Two-mode Dicke model of 2 qubits

N = 2 qubits with Pauli matrices X, Y, Z couple to two untruncated modes through q = a + a†, q′ = b + b† and y = ΣXᵢ/√N. In units of a's quantum,
H = a†a + 4b†b + 0.75ΣZᵢ + 0.4qy + 0.3q′y.
Enclose the ground energy E over all spin sectors, and ⟨q²⟩.

Bounds and percentage ranges are rounded outwards (lower ends down, upper ends up), and product states' energies are rounded up. Gaps and percentage errors come from the printed numbers.

With |A|² = A†A, a†a = |a − a†|²/4 + q²/4 − 1/2, so the commuting coordinates x = (q, q′, y) have the potential xᵀKx/4, with K = [1, 0, 0.8; 0, 4, 0.6; 0.8, 0.6, 0]. The qubits' splitting is Δ = 1.5. If their total spin were an oscillator (Holstein–Primakoff), the squared frequencies would be the eigenvalues of diag(1, 4, 1.5)(K + diag(0, 0, 1.5)), so z³ − 19.25z² + 51.13z − 18.48 = 0 and z ≈ 0.429, 2.66, 16.2. The unrounded roots estimate E as (Σ√z − 6.5)/2 − 1.5 ≈ −1.5965. A product state with ⟨X⟩ = 0, and each mode in its best Gaussian state, gives E ≤ −1.5000. Ritz's method on 9963 permutation-symmetric states about it gives E ≤ −1.5885, a gain of C ≈ 0.0885.

From below, subtract |A|²/4 for one operator A on each mode and each qubit, as if the ground state were a Gaussian in x.
For a: A = (a − a†) + 0.915q − 0.01q′ + 0.347y. Its commutator leaves (0.915 − 1)/2 = −0.0425.
For b: A = 2(b − b†) − 0.021q + 1.995q′ + 0.223y. Its commutator leaves (3.99 − 4)/2 = −0.005.
For a qubit: A = −icY + 1.284(X − y/√2) + (0.4q + 0.129q′ + 1.215y)/√2. Its own X has the weight 1.284 + (1.215 − 1.284)/2 = 1.2495, so c = 1.5/1.2495 ≈ 1.2005 makes the commutator supply 0.75Z. In the sum over the group, Σ(X − y/√N)² = N − y² and its cross terms cancel, so the group costs 2(c² + 1.284²)/4 ≤ 1.545.
Let W's rows be the linear forms in x that end each A. What is left of K is
K + diag(0, 0, 1.284²) − WᵀW = [0.002334, −0.000555, 0.001178; −0.000555, 0.003234, 0.00185; 0.001178, 0.00185, 0.002293].
That is positive semidefinite, with the nonzero pivots 0.0023, 0.0031, 2.4e-4, so E ≥ −0.0425 − 0.005 − 1.545 = −1.5925.

With more digits, and with parts of W left out:
restriction | lower bound | gap/C | time
no x in the modes' A (adiabatic) | −4.001 | 27 | 10 ms
W diagonal | −2.307 | 8.1 | 20 ms
no q or q′ in the qubits' A | −1.694 | 1.2 | 20 ms
no y in the modes' A | −1.677 | 1.0 | 10 ms
no restriction | −1.5907 | 0.025 | 10 ms
The oscillator estimate is too low by 6.5% to 9.1% of C.

Re-optimized squares give H + 0.05q² ≥ −1.5325 and H − 0.05q² ≥ −1.6592. Subtracting E ≤ −1.5885 and dividing shows 1.12 ≤ ⟨q²⟩ ≤ 1.414 in the ground state, where a's vacuum has 1.

With one thing changed, and C taken afresh in each row:
change | product state's ⟨X⟩ | its energy | oscillator estimate | E | gap/C
mode–qubit couplings × 0.25 | 0 | −1.5000000 | −1.5050693 | [−1.5050567, −1.5050514] | 0.0010
× 0.5 | 0 | −1.500000 | −1.520875 | [−1.520647, −1.520559] | 0.0043
× 0.75 | 0 | −1.50000 | −1.54956 | [−1.54818, −1.54766] | 0.011
× 1.5 | 0.407 | −1.506 | unstable | [−1.750, −1.729] | 0.094
× 2 | 0.858 | −1.845 | unstable | [−2.117, −2.016] | 0.59
each N × 4 | 0 | −6.00000 | −6.09649 | [−6.09483, −6.09404] | 0.0084
each N × 20 | 0 | −30.00000 | −30.09649 | [−30.09615, −30.09596] | 0.0020